Bottom of the lowest band, from local energies, in an orthorhombic lattice with space group Pcca

A particle in the infinite continuum has H = −∇² + V, where

V = −C₁ − 0.8 C₂ − C₃
C₁ = cos y
C₂ = cos x sin y sin z
C₃ = sin 2x sin y cos z

The coordinates are the phases bᵢ·r of the cell's reciprocal basis, so ∇² = ∂x² + 1.5∂y² + 2∂z², with energies in units of ħ²b₁²/2m. Reciprocal vectors G = (h, j, l) have integer entries, and |G|² = h² + 1.5j² + 2l². Bound the least energy E₀, which is measured from V's mean.

Bounds are rounded outwards (lower ones down, upper ones up). Percentages come from the printed numbers.

Term by term V ≥ −(1×1 + 0.8×1 + 1×1) = −2.8, and subdividing the cell proves V ≥ v = −1.54. To improve on E₀ ≥ −1.54, write H = (∇ + ∇S)†·(∇ + ∇S) + ε, with S real and periodic. Here ε = V + ∇²S − |∇S|² is the local energy of exp(−S). The first term is nonnegative and annihilates exp(−S), so min ε ≤ E₀ ≤ max ε (Barta).

Build S from C₁, C₂ and C₃. Each symmetrized wave C below has −∇²C = tC, so its coefficient in ∇Cᵢ·∇Cⱼ is that in CᵢCⱼ times (tᵢ + tⱼ − t)/2.

wave | t | size at most
C₁ | 1.5 | 1
C₂ | 4.5 | 1
C₃ | 7.5 | 1
C₄ = cos 2x | 4 | 1
C₅ = cos 2y | 6 | 1
C₆ = cos 2z | 8 | 1
C₇ = cos x sin 2y sin z | 9 | 1
C₈ = sin x sin 2z | 9 | 1
C₉ = cos 2x cos 2y | 10 | 1
C₁₀ = sin 2x sin 2y cos z | 12 | 1
C₁₁ = cos 2x cos 2z | 12 | 1
C₁₂ = cos 2y cos 2z | 14 | 1
C₁₃ = sin x cos 2y sin 2z | 15 | 1
C₁₄ = cos 4x | 16 | 1
C₁₅ = sin 3x sin 2z | 17 | 1
C₁₆ = cos 2x cos 2y cos 2z | 18 | 1
C₁₇ = cos 4x cos 2y | 22 | 1
C₁₈ = sin 3x cos 2y sin 2z | 23 | 1
C₁₉ = cos 4x cos 2z | 24 | 1
C₂₀ = cos 4x cos 2y cos 2z | 30 | 1

C₁² = 1/2 + (1/2) C₅, so |∇C₁|² = 3/4 − (3/4) C₅
C₁C₂ = (1/2) C₇, so ∇C₁·∇C₂ = −(3/4) C₇
C₁C₃ = (1/2) C₁₀, so ∇C₁·∇C₃ = −(3/4) C₁₀
C₂² = 1/8 + (1/8) C₄ − (1/8) C₅ − (1/8) C₆ − (1/8) C₉ − (1/8) C₁₁ + (1/8) C₁₂ + (1/8) C₁₆, so |∇C₂|² = 9/16 + (5/16) C₄ − (3/16) C₅ − (1/16) C₆ + (1/16) C₉ + (3/16) C₁₁ − (5/16) C₁₂ − (9/16) C₁₆
C₂C₃ = (1/8) C₈ − (1/8) C₁₃ + (1/8) C₁₅ − (1/8) C₁₈, so ∇C₂·∇C₃ = (3/16) C₈ + (3/16) C₁₃ − (5/16) C₁₅ + (11/16) C₁₈
C₃² = 1/8 − (1/8) C₅ + (1/8) C₆ − (1/8) C₁₂ − (1/8) C₁₄ + (1/8) C₁₇ − (1/8) C₁₉ + (1/8) C₂₀, so |∇C₃|² = 15/16 − (9/16) C₅ + (7/16) C₆ − (1/16) C₁₂ + (1/16) C₁₄ − (7/16) C₁₇ + (9/16) C₁₉ − (15/16) C₂₀

For S = s₁C₁ + s₂C₂ + s₃C₃, ε has mean −0.75 s₁² − 0.5625 s₂² − 0.9375 s₃², and its terms include C₁ times −1 − 1.5 s₁, C₂ times −0.8 − 4.5 s₂ and C₃ times −1 − 7.5 s₃.

The coefficients −2/3, −8/45 and −2/15 would make ∇²S cancel V. Tuned for a term-by-term estimate, S = −0.35 C₁ − 0.18 C₂ − 0.13 C₃ gives
ε = −0.12594375 − 0.475 C₁ + 0.01 C₂ − 0.025 C₃ − 0.010125 C₄ + 0.10745625 C₅ − 0.00536875 C₆ + 0.0945 C₇ − 0.008775 C₈ − 0.002025 C₉ + 0.06825 C₁₀ − 0.006075 C₁₁ + 0.01118125 C₁₂ − 0.008775 C₁₃ − 0.00105625 C₁₄ + 0.014625 C₁₅ + 0.018225 C₁₆ + 0.00739375 C₁₇ − 0.032175 C₁₈ − 0.00950625 C₁₉ + 0.01584375 C₂₀.
The waves add up to at most 0.9314 in size, so E₀ ≥ −1.058.

Tuned for the true minimum, S = −0.4 C₁ − 0.15 C₂ − 0.12 C₃ gives
ε = −0.14615625 − 0.4 C₁ − 0.125 C₂ − 0.1 C₃ − 0.00703125 C₄ + 0.13231875 C₅ − 0.00489375 C₆ + 0.09 C₇ − 0.00675 C₈ − 0.00140625 C₉ + 0.072 C₁₀ − 0.00421875 C₁₁ + 0.00793125 C₁₂ − 0.00675 C₁₃ − 0.0009 C₁₄ + 0.01125 C₁₅ + 0.01265625 C₁₆ + 0.0063 C₁₇ − 0.02475 C₁₈ − 0.0081 C₁₉ + 0.0135 C₂₀.
At (0, 0, π/2), ε ≈ −0.434, and subdivision proves −0.462 ≤ ε ≤ 0.43 everywhere.

Since min ε is concave in S, it can be maximized numerically, and then proved by subdivision. The listed waves join S in order of their terms' sizes in the last ε above. The shortfall is measured from the upper end of −0.31544 ≤ E₀ ≤ −0.31543, which Ritz's method and a Schur complement give in 481 fully symmetric functions (the ground state is positive, so it has that symmetry).

waves in S | rounded coefficients of C₁, C₂, C₃ | E₀ ≥ | relative shortfall | time
C₁, C₂ and C₃ | −0.40, −0.15, −0.12 | −0.462 | 46% | 0.2 s
+ C₅, C₇ | −0.52, −0.16, −0.12 | −0.399 | 26% | 0.5 s
+ C₁₀, C₁₈, C₂₀ | −0.53, −0.16, −0.13 | −0.384 | 22% | 0.6 s
+ C₄, C₁₂, C₁₅, C₁₆, C₁₉ | −0.54, −0.17, −0.13 | −0.358 | 13% | 0.5 s
+ C₆, C₈, C₉, C₁₁, C₁₃, C₁₄, C₁₇ | −0.54, −0.17, −0.13 | −0.348 | 10% | 0.7 s
+ 20 more from the previous row's ε | −0.60, −0.18, −0.13 | −0.3203 | 1.5% | 1.5 s

The dual of the first row minimizes the energy over densities subject only to the uncertainty relation ⟨−∇²⟩ ≥ (9/16) ⟨C₁⟩²/⟨3/4 − (3/4) C₅⟩ and those for other mixtures of C₁, C₂ and C₃. These means are uncertified:

mean of | relaxed density | ground state
C₁ | 0.54 | 0.50
C₂ | 0.081 | 0.037
C₃ | 0.081 | 0.029
−∇² | 0.23 | 0.24

Second-order perturbation theory gives −1²×(1/2)/1.5 − 0.8²×(1/8)/4.5 − 1²×(1/8)/7.5 ≈ −0.3678, which is provably too low, by about 17% of |E₀|.